Temple and Schur bounds for Fe₄ as a three-armed star

Site 1 is Fe²⁺ (s = 2); sites 2, 3, 4 are Fe³⁺ (s = 5/2). H = Σ J Sᵢ·Sⱼ over 3 bonds (model values, cm⁻¹):
J = 25 on 1–4
J = 20 on 1–2, 1–3
Bound E(S), the lowest energy of total spin S, and find the ground state's spin.

Bounds are rounded outwards (lower ones down, upper ones up), and the squared elements w and the terms of Schur's sum are rounded up. Errors and differences come from the printed numbers.

With S(…) summing spins, H is H₀ = 20 S₁·S(2,3,4) plus V = 5 S₁·S₄. If S(2,4) and S(2,3,4) have spins a and b, H₀ has Kambe's levels ε = −10 b(b+1) + 10 S(S+1) − 60. Also 5 S₁·S₄ ≥ −5×2×(5/2 + 1) = −35.

By Weyl, a sector's nth level is at least its nth ε − 35; ρ is this bound for n = 2. Its first Kambe state has ⟨H⟩ = η ≥ E, where each bond of V adds J × projection factors × the dot product of the groups it joins. V's squared elements w to other states follow from 6j symbols, and only nonzero ones are listed. Temple gives E ≥ η − Σw/(ρ − η) if η < ρ. The Schur complement gives E ≥ L if L < ρ and Σ w/(ε − 35 − L) ≤ η − L.

S = 11/2, 15 multiplets: (a, b) = (5, 15/2) at ε = −340, (4, 13/2) at −190, (5, 13/2) at −190, (3, 11/2) at −60, …
  η = −340 + 5×(1/3)×(−17) = −1105/3, between −368.33334 and −368.33333, and ρ = −225.
  To (4, 13/2) at −190: w = 5²×44/21 < 52.381
  To (5, 13/2) at −190: w = 5²×44/63 < 17.461
  Temple: E ≥ −368.33334 − 69.842/143.33333 ≥ −368.821.
  Schur: L = −368.819 works, as 52.381/143.819 + 17.461/143.819 ≤ 0.36422 + 0.12141 = 0.48563 ≤ 0.48566.

S = 9/2, 20 multiplets: (a, b) = (4, 13/2) at ε = −300, (5, 13/2) at −300, (3, 11/2) at −170, (4, 11/2) at −170, …
  η = −300 + 5×(4/13)×(−15) = −4200/13, between −323.077 and −323.0769. The lowest ε is degenerate, so Weyl's E ≥ −335 stands.

Diagonalization certifies −368.75750 ≤ E(11/2) ≤ −368.75749. Errors from that upper end, relative to η − E ≈ −368.33333 + 368.75749 = 0.42416, with Schur and Ritz keeping the lowest Kambe states exactly:
  Weyl: ≥ −375 (1472%)
  Temple: ≥ −368.821 (15%)
  1 state: ≥ −368.819 (15%), ≤ −368.33333 (100%)
  3 states: ≥ −368.75770 (0.050%), ≤ −368.7556 (0.45%)
  6 states: ≥ −368.75750 (<0.01%), ≤ −368.75748 (<0.01%)
Second-order perturbation theory, −368.33333 − 52.381/150 − 17.461/150 ≈ −368.799, is too low by 9.8% of η − E.

For other spins Weyl gives E(7/2) ≥ −295 from (3, 11/2), E(5/2) ≥ −255 from (2, 9/2), E(13/2) ≥ −245 from (5, 15/2), and no less for the rest. So S = 11/2 is lowest, by between −335 + 368.75749 = 33.75749 and −323.0769 + 368.7575 = 45.6806 cm⁻¹.